One electron in BH₄⁸⁺, with neighbouring nuclei 0.5 bohr apart

Nuclei of charges 5, 1, 1, 1 and 1 are fixed with the last four 0.5 bohr from the first, in tetrahedral directions. In atomic units and in the continuum, an electron has h = −∇²/2 − Σ Zₖ/rₖ. Bound its lowest level E.

Final and intermediate bounds are rounded outwards (lower ones down, upper ones up), with their coefficients and those of P rounded in the safe direction and distances between nuclei down. Gaps come from the printed bounds.

1. The united atom. With kinetic shares 5/9, 1/9, 1/9, 1/9, 1/9, h is an average of atoms of charge 9, so E ≥ −9²/2 = −40.5.

2. One function on each nucleus. With K = (κ² − ∇²)/2, each 1/rₖ is K/κ on e^(−κrₖ) and at most K/(2κ) on its K-orthogonal complement (Coulomb Sturmians). In K's inner product their normalized overlap is S = (1 + κd)e^(−κd) at distance d. So h's nth level is at least −κ²/2 if Σ Zₖ + λₙ ≤ 2κ, where λₙ is the nth largest eigenvalue of SₖₗZₗ.
At κ = 7.05, S is at most 0.1333 (d = 0.5) and 0.0214 (d = 0.5√(8/3)), and λ₁ is at most the largest row sum with the weights 1, 0.17, 0.17, 0.17, 0.17:
nucleus 1: 5 + 0.68·0.1333 ≤ 5.091
nuclei 2, 3, 4 and 5: 1 + (5·0.1333 + 0.51·0.0214)/0.17 ≤ 4.985
As 9 + 5.091 ≤ 2·7.05, E ≥ −7.05²/2 ≥ −24.86.

3. Sharing between pairs of nuclei. Take a charge 1 from each end of 1–2, 1–3, 1–4, 1–5, and share the kinetic energy in proportion to charge. That makes h an average of diatomics h′ with charges 9/2 and 9/2, and of atoms of charge 9 with weight 1/9. Let R be a diatomic's length, and r₁ and r₂ the distances to its ends. Put ξ = (r₁ + r₂)/R, η = (r₂ − r₁)/R, x = η² and ψ = (ξ + c)^σ·e^(−pξ)P(x), with σ = 9R/(2p) − 1. Then h′ψ/ψ + 2p²/R² = (GP/P − f)/(2r₁r₂), where y = 1/(ξ + c),
f = σ[2pc + σ + 1 − 2(p(c² − 1) + cσ)y + (σ − 1)(c² − 1)y²] and GP = (1 − x)(p²P − 2P′ − 4xP″) + 4xP′.
By Barta's inequality, P > 0 and GP ≥ P·max f prove that h′ is at least −2p²/R². P comes from the power series, and a polynomial is nonnegative on [0, 1] if its coefficients' running sums are.
R = 0.5, p = 1.63: σ = 4.5/3.26 − 1 ≈ 0.38037, and c = 0.9 gives f ≤ 1.642 − 0.024y + 0.045y² ≤ 1.642 for 0 < y ≤ 1/1.9. P = 1 + 0.507x + 0.075x² has GP − 1.642P = 0.0009 − 0.0003457x + 0.2290692x² − 0.1992675x³, with running sums 0.0009, 0.0005543, 0.2296235, 0.030356. So h′ ≥ −2·1.63²/0.5² ≥ −21.26.
Hence E ≥ −(1/9)(81/2) − (8/9)·21.26 = −10529/450 ≥ −23.40.

4. A ball around each nucleus. For any vector field F, −∇² ≥ div F − F². Take F outward, of size Z(1 − x²) with x = r/a, in disjoint balls of radius a, and zero outside. In a ball that leaves the potential −W, with W ≤ Z²(1 − x²)²/2 + 2Zx/a + Σ Zₖ/(dₖ − ax), summed over the other nuclei at distances dₖ. That sum is convex, so it lies below its chord. The resulting quartic is convex for x ≥ 0.6, and below that x² − x⁴/2 ≥ 0.82x². Outside the balls the attraction is harmonic, so it peaks on a surface, where it's below W. Hence E ≥ −max W.
Nucleus 1, a = 0.3: the chord runs from 4/0.5 = 8 to 4/0.2 = 20, so
W ≤ 20.5 + 45.34x − 25x² + 25x⁴/2 ≤ max(20.5 + 0.6·45.34 − 0.36·20.5, 53.34) = 53.34.
Nuclei 2, 3, 4 and 5, a = 0.2: the chord runs from 5/0.5 + 3/0.8164 ≤ 13.68 to 5/0.3 + 3/0.6164 ≤ 21.54, so
W ≤ 14.18 + 17.86x − x² + x⁴/2 ≤ max(14.18 + 0.6·17.86 − 0.36·0.82, 31.54) = 31.54.
So E ≥ −53.34.

5. A trial state. Put e^(−s) at nucleus 1, with s = 5.1r. Its kinetic energy is (1/2)·5.1², and its potential is 5.1·v(s), with v = 1/s − (1/s + 1)e^(−2s).
Charge 5 at the centre: v = 1.
Charge 4 at distance 0.5: s = 2.55 and v ≥ 0.38366.
So E ≤ (1/2)·5.1² − 5.1·(5 + 4·0.38366) ≤ −20.32.

Result: −23.40 ≤ E ≤ −20.32. Relative to the trial state's total binding, 20.32, the gaps are 99.3% (united atom), 22.3% (Sturmians), 15.2% (pairs of nuclei) and 162.5% (balls). The nuclei repel by 20/0.5 + 6/(0.5√(8/3)) ≥ 47.34, so the total is at least 23.94, above the −25/2 of separated nuclei.

Second case. Nuclei of charges 5, 1, 1, 1 and 1 are fixed with the last four 1.2 bohr from the first, in tetrahedral directions.

1. The united atom. As in the last case.

2. A ball around each nucleus.
Nucleus 1, a = 0.72: the chord runs from 4/1.2 ≤ 3.334 to 4/0.48 ≤ 8.334, so
W ≤ 15.834 + 18.89x − 25x² + 25x⁴/2 ≤ max(15.834 + 18.89²/(4·20.5), 22.224) ≤ 22.23.
Nuclei 2, 3, 4 and 5, a = 0.48: the chord runs from 5/1.2 + 3/1.959 ≤ 5.699 to 5/0.72 + 3/1.479 ≤ 8.973, so
W ≤ 6.199 + 7.441x − x² + x⁴/2 ≤ max(6.199 + 0.6·7.441 − 0.36·0.82, 13.14) = 13.14.
So E ≥ −22.23.

3. A trial state. Put e^(−s) at nucleus 1, with s = 5r. Its kinetic energy is (1/2)·5², and its potential is 5·v(s), with v = 1/s − (1/s + 1)e^(−2s).
Charge 5 at the centre: v = 1.
Charge 4 at distance 1.2: s = 6 and v ≥ 0.16665.
So E ≤ (1/2)·5² − 5·(5 + 4·0.16665) ≤ −15.83.

Result: −22.23 ≤ E ≤ −15.83. Relative to the trial state's total binding, 15.83, the gaps are 156% (united atom) and 40.4% (balls). The nuclei repel by 20/1.2 + 6/(1.2√(8/3)) ≥ 19.72, so the total is at least −2.51, above the −25/2 of separated nuclei.

Third case. Nuclei of charges 5, 1, 1, 1 and 1 are fixed with the last four 3 bohr from the first, in tetrahedral directions.

1. The united atom. As in the last case.

2. A ball around each nucleus.
Nucleus 1, a = 1.8: the chord runs from 4/3 ≤ 1.334 to 4/1.2 ≤ 3.334, so
W ≤ 13.834 + 7.556x − 25x² + 25x⁴/2 ≤ max(13.834 + 7.556²/(4·20.5), 8.89) ≤ 14.54.
Nuclei 2, 3, 4 and 5, a = 1.2: the chord runs from 5/3 + 3/4.898 ≤ 2.280 to 5/1.8 + 3/3.698 ≤ 3.590, so
W ≤ 2.78 + 2.977x − x² + x⁴/2 ≤ max(2.78 + 0.6·2.977 − 0.36·0.82, 5.257) ≤ 5.26.
So E ≥ −14.54.

3. A trial state. Put e^(−s) at nucleus 1, with s = 5r. Its kinetic energy is (1/2)·5², and its potential is 5·v(s), with v = 1/s − (1/s + 1)e^(−2s).
Charge 5 at the centre: v = 1.
Charge 4 at distance 3: s = 15 and v ≥ 0.066666.
So E ≤ (1/2)·5² − 5·(5 + 4·0.066666) ≤ −13.83.

Result: −14.54 ≤ E ≤ −13.83. Relative to the trial state's total binding, 13.83, the gaps are 193% (united atom) and 5.1% (balls). The nuclei repel by 20/3 + 6/(3√(8/3)) ≥ 7.89, so the total is at least −6.65, above the −25/2 of separated nuclei.